Local-energy lower bounds in the Pᵉ sector of (p̄, K⁻, ⁷Li)

Particle 1 is an antiproton of mass 1.901, 2 is a kaon of mass 1, and 3 is a ⁷Li nucleus of mass 13.23, idealized as nonrelativistic point charges in continuous space. With ħ, e and the kaon's mass set to 1,
H = p₁²/3.802 + p₂²/2 + p₃²/26.46 − 3/r₁ − 3/r₂ + 1/r₁₂,
where r₁ and r₂ are measured from particle 3 and p₃ = −p₁ − p₂.
The Pᵉ sector has L = 1 and even parity. It has no s orbitals, so its continuum starts at E∞ = −1.86993647…, the 2p energy of (p̄, ⁷Li), whose reduced mass is about 1.662. Bound the bottom E₁ of its spectrum from below without knowing any higher level, with gaps relative to the binding energy B = E∞ − E₁.

Bounds and the final range are rounded outwards (lower ends down, upper ends up). Gaps come from the printed numbers.

Barta's inequality. Every function of the sector with L_z = 1 is A times a function of r₁, r₂, r₁₂, with wⱼ = xⱼ + iyⱼ and A = w₁z₂ − z₁w₂. Take φ = N exp(−S) with N = A, which needn't be normalizable. Writing ψ = φf gives ⟨H⟩ = ∫ |φ|² Σᵢ|∇ᵢf|²/(2mᵢ) + ⟨Hφ/φ⟩, so E₁ is at least the infimum of the local energy Hφ/φ = V + Σᵢ(ΔᵢS − |∇ᵢS|² + 2∇ᵢS·∇ᵢN/N)/(2mᵢ), as the kinetic energy annihilates N. The poles of the potential V cancel if S's slope in each distance is exactly that pair's reduced mass times its attraction, divided by 1 plus the order of N's zero where that pair meets, here 1.6621658 × 3/2, (1323/1423) × 3/2 and −(1901/2901) × 1/2. That gives S₀ ≈ 2.49325r₁ + 1.39459r₂ − 0.327646r₁₂ and, with θᵢ the angle at particle i,
Hφ/φ ≈ −2.998 + 0.430 cos θ₁ + 0.457 cos θ₂ − 0.263 cos θ₃.
This is least on a straight line, since a stationary triangle would need all three cosines' coefficients to share a strict sign. With particle 1, 2 or 3 in the middle it is −3.234, −3.288 or −1.848, so E₁ ≥ −3.29. Dropping the repulsion and p₃² gives −3.264, which is better. From above, 126 Hylleraas terms give E₁ ≤ −2.39585, which sets the scale B ≈ 0.5259.

Cubic corrections. Take S = S₀ + P/(ℓ² + r₁² + r₂²) with ℓ = 2, where the cubic P leaves those slopes unchanged wherever two particles meet. Hφ/φ is concave in P, so the best P solves a convex problem. Its terms were dropped one at a time, always the one least missed on a sample of triangles. The table admits them in the reverse order, and gives the best bound so far:
term added | E₁ ≥ | gap/B
r₁₂² | −3.29 | 1.7
r₁³ | −3.249 | 1.6
r₂³ | −2.903 | 0.96
r₂(r₁² − r₁₂²) | −2.766 | 0.70
r₁(r₂² − r₁₂²) | −2.713 | 0.60
r₁₂³ | −2.71 | 0.60
[r₁r₂(r₁ + r₂ − r₁₂) + r₁₂(r₁² + r₂²)/2] | −2.569 | 0.33
r₁² | −2.564 | 0.32
r₂² | −2.534 | 0.26
r₁₂(r₁² − r₂²) | −2.534 | 0.26
With all the terms, ℓ = 0.8 gives −2.56, ℓ = 5 gives −2.576 and ℓ = 10 gives −2.681.

Certificates. Clearing denominators turns Hφ/φ − E into a polynomial of degree 11, and its Bernstein coefficients are checked to be nonnegative on boxes of size and shape that cover all triangles, however large. With P's coefficients rounded, which can cost a little,
P = 0.58r₁₂² − 0.57r₁³ − 0.51r₂³ proves E₁ ≥ −2.912;
P = 0.46r₁₂² − 0.38r₁³ − 0.25r₂³ − 0.057r₁(r₂² − r₁₂²) − 0.12r₂(r₁² − r₁₂²) proves E₁ ≥ −2.72;
P = 0.572r₁² + 0.433r₂² + 0.27r₁₂² − 0.591r₁³ − 0.46r₂³ − 0.146r₁₂³ − 0.214r₁(r₂² − r₁₂²) − 0.324r₂(r₁² − r₁₂²) + 0.282[r₁r₂(r₁ + r₂ − r₁₂) + r₁₂(r₁² + r₂²)/2] proves E₁ ≥ −2.535. On a few triangles, the local energy of S₀ compares as follows with that for the last P, whose three parts use the unrounded slopes:
r₁, r₂, r₁₂ | Hφ/φ for S₀ | S's three slopes | V | terms linear in S | quadratic term | Hφ/φ
0.7, 1.4, 0.7 | −3.23 | 2.48, 1.22, −0.161 | −5.00 | 5.40 | −2.91 | −2.51
0.7, 1.4, 1.4 | −2.56 | 2.47, 1.25, −0.0709 | −5.714 | 5.895 | −2.638 | −2.457
0.7, 3.5, 4.2 | −1.85 | 2.52, 0.939, 0.0565 | −4.90 | 4.89 | −2.33 | −2.34
1.4, 0.7, 0.7 | −3.29 | 2.24, 1.40, −0.177 | −5.000 | 5.401 | −2.855 | −2.454
1.4, 2.1, 2.8 | −2.24 | 2.32, 1.15, 0.0229 | −3.21 | 3.01 | −2.32 | −2.52
1.4, 7, 7 | −2.53 | 2.51, 0.848, 0.0851 | −2.43 | 2.44 | −2.38 | −2.37
2.1, 2.8, 3.5 | −2.37 | 2.20, 1.10, 0.0471 | −2.2143 | 2.0060 | −2.1873 | −2.3956
3.5, 1.4, 2.8 | −2.91 | 1.88, 1.44, −0.0292 | −2.64 | 2.79 | −2.30 | −2.15

What holds the cubic bound down at ℓ = 2. The dual optimum (uncertified) is a distribution over the triangles where Hφ/φ is least. Each row merges nearby triangles and shows the heaviest:
weight | r₁, r₂, r₁₂
68% | 1.17, 1.92, 2.54
13% | 0.25, 1.49, 1.24 (flat)
8% | infinitely large, as 1.00 : 0.67 : 0.33 (flat)
4% | 1.26, ≈ 0, 1.26 (flat)
3% | infinitely large, as 1.00 : 0.52 : 0.48 (flat)
2% | 0.967, 0.536, 0.431 (flat)
2% | all others

Higher degrees. Take S = S₀ + P/(ℓ² + r₁² + r₂²)ⁿ, with P of degree 2n + 1 and ℓ from a coarse scan:
n | coefficients | ℓ | E₁ ≥ | gap/B | seconds
1 | 10 | 2 | −2.534 | 0.26 | 2
2 | 40 | 2 | −2.4107 | 0.028 | 8
3 | 98 | 2 | −2.39807 | 0.0042 | 50
So −2.39807 ≤ E₁ ≤ −2.39585. The binding energy lies between 0.52591 and 0.52814.